Band minimum with Raman-type spin–orbit coupling, in a rectangular lattice with plane group pm

A spin-½ particle in the infinite plane has H = p² + p₁σy + 0.4 σz + V, where p₁ and p₂ are the components of −i∇ along ∇x and across it (on the side of ∇y), and

V = −0.1 C₁ − 0.1 C₂ + 0.1 C₃
C₁ = sin y
C₂ = cos x
C₃ = cos x cos y

The coordinates are the phases bᵢ·r of the cell's reciprocal basis, so ∇² = ∂x² + 0.5∂y², with energies in units of ħ²b₁²/2m. Reciprocal vectors G = (h, j) have integer entries, and |G|² = h² + 0.5j². Bound its least energy E₁ over all Bloch vectors. Γ is the point k = 0.

Bounds are rounded outwards (lower ones down, upper ones up), and squared distances are rounded up. Percentages come from the printed numbers.

Term by term V ≥ −(0.1×1 + 0.1×1 + 0.1×1) = −0.3, and subdividing the cell proves V ≥ v = −0.242. First bound E₀, the least energy of p² + V, whose eigenfunction is positive and so fully symmetric.

function | t = p² | mean square
f₁ = 1 | 0 | 1
f₂ = sin y | 0.5 | 1/2
f₃ = cos x | 1 | 1/2
f₄ = cos x cos y | 1.5 | 1/4
f₅ = cos x sin y | 1.5 | 1/4
f₆ = cos 2y | 2 | 1/2
f₇ = cos x sin 2y | 3 | 1/4

C₁f₁ = f₂
C₂f₁ = f₃
C₃f₁ = f₄
Vf₁ = −0.1 f₂ − 0.1 f₃ + 0.1 f₄
C₁f₂ = (1/2) f₁ − (1/2) f₆
C₂f₂ = f₅
C₃f₂ = (1/2) f₇
Vf₂ = −0.05 f₁ − 0.1 f₅ + 0.05 f₆ + 0.05 f₇

Orthogonal to f₁ and f₂, p² + V ≥ t + v ≥ 0.5 − 0.242 = 0.258. So E = −0.019 is a lower bound if the Schur complement of p² + V − E on f₁ and f₂ is nonnegative. Each other function lowers that by at most the product of its couplings over t + v − E, which leaves [[a, b], [b, c]], with
a = 0.019 − 0.005/0.777 − 0.0025/1.277 ≥ 0.0106
c = 0.2595 − 0.0025/1.277 − 0.00125/1.777 − 0.000625/2.777 ≥ 0.2566
b = −0.05
As a > 0 and ac ≥ b², E₀ ≥ −0.019. From above, f₁ + u f₂ has energy (−0.1 u + 0.25 u²)/(1 + 0.5 u²), and u = 0.2 gives E₀ ≤ −0.009. More functions give −0.0165 ≤ E₀ ≤ −0.0164.

Without V the least energy is min [p² − √(p² + 0.16)] = −0.41, so E₁ ≥ −0.652. Multiplying the minimizing spinor plane wave by that eigenfunction gives E₁ ≤ E₀ − 0.41 ≤ −0.426. Completing squares, H = (p₁ + 0.5σy)² + p₂² − 0.25 + 0.4σz + V. A gauge field, even a matrix one, can't bring the kinetic energy below that of the spinor's modulus, so this diamagnetic inequality gives E₁ ≥ E₀ − 0.25 − 0.4 ≥ −0.667. Or give a share s of p² to the spin terms and the rest to V, and add the two parts' least energies. These rows include the best of s = 0.1, 0.2, …, 0.9:

s | spin part ≥ | lattice part ≥ | E₁ ≥
0.6 | −0.513 | −0.040 | −0.553
0.8 | −0.441 | −0.070 | −0.511

V's symmetries, with the spin turned to match and time reversed for each reflection, leave 1/2 of the zone, a quadrilateral with corners X = (1/2, 0), X′ = (−1/2, 0), S = (1/2, 1/2) and S′ = (−1/2, 1/2). Keep 86 spinor waves, and use H ≥ p² − |p| − 0.642 on the rest, with |p| ≥ |G| − max |k|, in a Schur complement at energy 0.4, to get a lower matrix. Cut the domain into cells, and let μ be the lower matrix's least eigenvalue at k, which is at most the lowest band there. For any point c, μ − |k − c|² is concave in k, so its least value at the corners bounds the whole cell. With rounded entries, eight triangles give E₁ ≥ −0.496:

corners | μ there | c | squared distance to c | least difference
(0, 0), X′, (−1/4, 1/8) | −0.424, −0.438, −0.428 | (−0.26, 0) | 0.068, 0.058, 0.008 | −0.496
(0, 0), (−1/4, 1/8), (0, 1/4) | −0.424, −0.428, −0.396 | (−0.13, 0.07) | 0.020, 0.016, 0.034 | −0.444
(0, 1/4), X′, S′ | −0.396, −0.438, −0.358 | (−0.29, 0.11) | 0.094, 0.051, 0.121 | −0.490
(0, 1/4), (0, 1/2), S′ | −0.396, −0.342, −0.358 | (−0.22, 0.36) | 0.055, 0.059, 0.089 | −0.451
(0, 1/4), S, (0, 1/2) | −0.396, −0.358, −0.342 | (0.22, 0.36) | 0.055, 0.089, 0.059 | −0.451
(1/4, 1/8), (0, 0), (0, 1/4) | −0.428, −0.424, −0.396 | (0.13, 0.07) | 0.016, 0.020, 0.034 | −0.444
X, (0, 0), (1/4, 1/8) | −0.438, −0.424, −0.428 | (0.26, 0) | 0.058, 0.068, 0.008 | −0.496
X, S, (0, 1/4) | −0.438, −0.358, −0.396 | (0.29, 0.11) | 0.051, 0.121, 0.094 | −0.490

Ritz's value at about (0.383, 0), found by the bisection below, gives E₁ ≤ −0.437809. The slack is the distance to the best upper bound, as a share of E₀ − E₁ ≈ 0.421. Now bisect the worst cell repeatedly, each half keeping its parent's bound if that is better. Here the corner values and distances aren't rounded.

method | E₁ ≥ | slack | time
diamagnetic | −0.667 | 54% | –
sharing, s = 0.8 | −0.511 | 17% | –
two triangles | −0.692 | 60% | 13 ms
eight triangles | −0.493 | 13% | 74 ms
30 triangles | −0.4414 | 0.85% | 0.3 s
120 triangles | −0.437821 | 0.0029% | 1.2 s

So −0.437821 ≤ E₁ ≤ −0.437809. At Γ the band is at least −0.424, so the minimum isn't there. The spin terms gain between 1.02 and 1.03 times what they do without V. At other couplings:

spin–orbit terms times | E₀ − E₁ | without V | a near-best k
0.5 | [0.400, 0.401] | 0.400 | (0, 0)
1 | [0.421, 0.422] | 0.410 | (0.38, 0)
1.5 | [0.638, 0.639] | 0.634 | (−0.31, 0)